Bose–Hubbard model on the diamond lattice at fixed chemical potential: moment bootstrap

Each site of the infinite diamond lattice holds any number of bosons, n = b†b. A site has 4 neighbours.
H = −Σ_⟨ij⟩ (b_i†b_j + h.c.) + (3/2) Σ n_i(n_i − 1).
Bound e, the lowest energy per site over all particle numbers.

Bounds and proved ranges are rounded outwards (lower ends down, upper ends up). Gaps come from the rounded bounds.

For a first lower bound, dropping (b_i − b_j)†(b_i − b_j) ≥ 0 from every bond leaves (3/2)n(n − 1) − 4n on each site. For n = 0, 1, 2, … this convex function starts 0, −4, −5, −3, 2, so e ≥ −5.

Trial states give the upper bounds −3.252 from a mean-field product with ⟨n⟩ = 1.56 and |⟨b⟩| = 1.21; −3.274 from a product of clusters of 4 sites.

The bootstrap works with the moments of a large periodic lattice's ground state, which stays a ground state when averaged over the space group, complex conjugation and the global phase. Let 1 be a neighbour of site 0, and average over the choices. Then
e = (3/2)⟨b†²b²⟩ − 4⟨b₀†b₁⟩.
Minimizing this under constraints that the ground state obeys gives a lower bound. For any operators O, the matrix ⟨O†O′⟩ is positive (positivity), and ⟨[H, O]⟩ = 0 (stationarity). As no O can lower the energy, the matrix G(O, O′) = ½⟨O†[H, O′] + O′†[H, O]⟩ is positive too (stability). For example,
G(b, b) = −3⟨b†²b²⟩ + 4⟨b₀†b₁⟩
G(b†, b†) = 6⟨n⟩ + 3⟨b†²b²⟩ − 4⟨b₀†b₁⟩
G(n, n) = 4⟨b₀†b₁⟩
G(b², b²) = −3⟨b†²b²⟩ − 6⟨b†³b³⟩ + 8⟨b₀†²b₀b₁⟩
G(b†b², b†b²) = −3⟨b†²b²⟩ − 9⟨b†³b³⟩ − 3⟨b†⁴b⁴⟩ + 8⟨b₀†²b₀b₁⟩ + 4⟨b₀†³b₀²b₁⟩
G(b†², b†²) = 6 + 48⟨n⟩ + 39⟨b†²b²⟩ + 6⟨b†³b³⟩ − 16⟨b₀†b₁⟩ − 8⟨b₀†²b₀b₁⟩
G(b, b†b²) = −3⟨b†²b²⟩ − 3⟨b†³b³⟩ + 4⟨b₀†²b₀b₁⟩

The first rung is positivity for the operators 1, b₀², b₀³, and b, b† and n on site 0 and its 4 neighbours. Later rungs add stationarity and stability, which grow with the moments in use, and these groups of operators with their adjoints (not counting any that the first rung has):
hops (8 operators): b_i†b_j, n_j on bonds at site 0
far (24 operators): b within two steps
two-step (36 operators): b_i†b_k for two-step paths that contain site 0
cubics (42 operators): b_i, n_i b_i, n_i b_j, b_i†b_j² on the hops' bonds
pairs (17 operators): b_i², b_i b_j there
quartics (25 operators): b_i†²b_i², b_i†²b_i b_j, n_i n_j there
integers: ⟨O†(n₀ − m)(n₀ − m − 1)O′⟩ is positive, for m = 0…3 and O of degree 2 or less
Each dual certificate is checked in interval arithmetic. Its residual is controlled by a priori bounds ⟨b†ᵏbᵏ⟩ ≤ 2.4, 3.2, 5.5, 11, … for k = 1, 2, …, which follow from G(bᵏ, bᵏ) ≥ 0.

Each row keeps the earlier constraints. Where there was a choice, the first column shows the gap that each candidate would leave, and the best was taken. Gaps to −3.274 are relative to the size of the best trial state's hopping energy, which is 5.85.
gap if added | added | moments | largest matrix | e ≥ | gap | seconds (other candidates excluded)
– | first rung | 7 | 6 | −5.042 | 30% | 0.02
– | stationarity and stability | 11 | 6 | −5.042 | 30% | 0.02
hops 6.5%, far 30%, two-step 13%, cubics 10%, pairs 30%, quartics 25%, integers 30% | hops | 32 | 14 | −3.657 | 6.5% | 0.04
far 6.5%, two-step 4.6%, cubics 4.6%, pairs 5.8%, quartics 4.6%, integers 6.5% | quartics | 73 | 39 | −3.541 | 4.6% | 0.07
far 4.5%, two-step 2.9%, cubics 4.0%, pairs 4.6%, integers 4.3% | two-step | 129 | 75 | −3.446 | 2.9% | 0.2
far 2.5%, cubics 2.8%, pairs 2.9%, integers 2.9% | far | 138 | 75 | −3.419 | 2.5% | 0.2
cubics 2.1%, pairs 2.5%, integers 2.5% | cubics | 245 | 75 | −3.394 | 2.1% | 0.6
pairs 2.1%, integers 2.1% | pairs | 245 | 75 | −3.394 | 2.1% | 0.6
– | integers | 251 | 75 | −3.393 | 2.0% | 0.9
The last rung has 28 stationarity equations. Its gap is 3.8% without stability, 3.2%* without quartics, 2.8% without two-step, 2.8% without far, 2.5% without cubics, 2.3% without hops, 2.1% without stationarity, 2.1% without integers and 2.1% without pairs. An asterisk means that the solver stalled short of the optimum, and the entry is the best that was certified with those constraints or some of them.

Some optimal moments of the first and last rungs follow. They are uncertified, and quantities at an optimum use their unrounded values. Extremizing a moment on the last rung, with the energy held below the best trial state's, proves a range for it. A dash marks a first-rung moment that isn't in e.
moment | first rung | last rung | proved range
⟨n⟩ | 1.83 | 1.59 | 1.48 to 1.65
⟨b†²b²⟩ | 1.53 | 1.74 | 1.49 to 1.88
⟨b₀†b₁⟩ | 1.83 | 1.50 | 1.37 to 1.55
⟨n₀n₁⟩ | – | 2.41 | 2.09 to 2.59
⟨b†³b³⟩ | – | 1.26 | 0.96 to 1.42
At the last optimum, G(b, b†b²)² ≤ G(b, b) G(b†b², b†b²) reads 1.18² ≤ 0.785 × 4.15. The density is strictly between 1 and 2, which excludes a Mott insulator of integer filling. Maximizing e under the same constraints, with no trial state, gives e ≤ −0.419. In all, −3.393 ≤ e ≤ −3.274. Fitted to the last rung's moments, the operator A ≈ b₀ + 0.3n₀b₀ − 0.36 Σ_j b_j + 0.022n₀ Σ_j b_j − 0.019 Σ_j n_j b_j has ⟨A†A⟩ = 0.00058 before rounding, against 1.6 for its first term alone, so its square is a nearly tight constraint.

With stationarity, stability, hops, quartics and two-step added, at other chemical potentials:
coefficient of Σ n | e ≥ | trial state's e | ⟨n⟩
3/2 | −1.46 | −1.33 | 0.75 to 1.17
3/4 | −2.35 | −2.20 | 1.00 to 1.45
−3/4 | −4.74 | −4.55 | 1.54 to 1.99
−3/2 | −6.24 | −6.02 | 1.81 to 2.25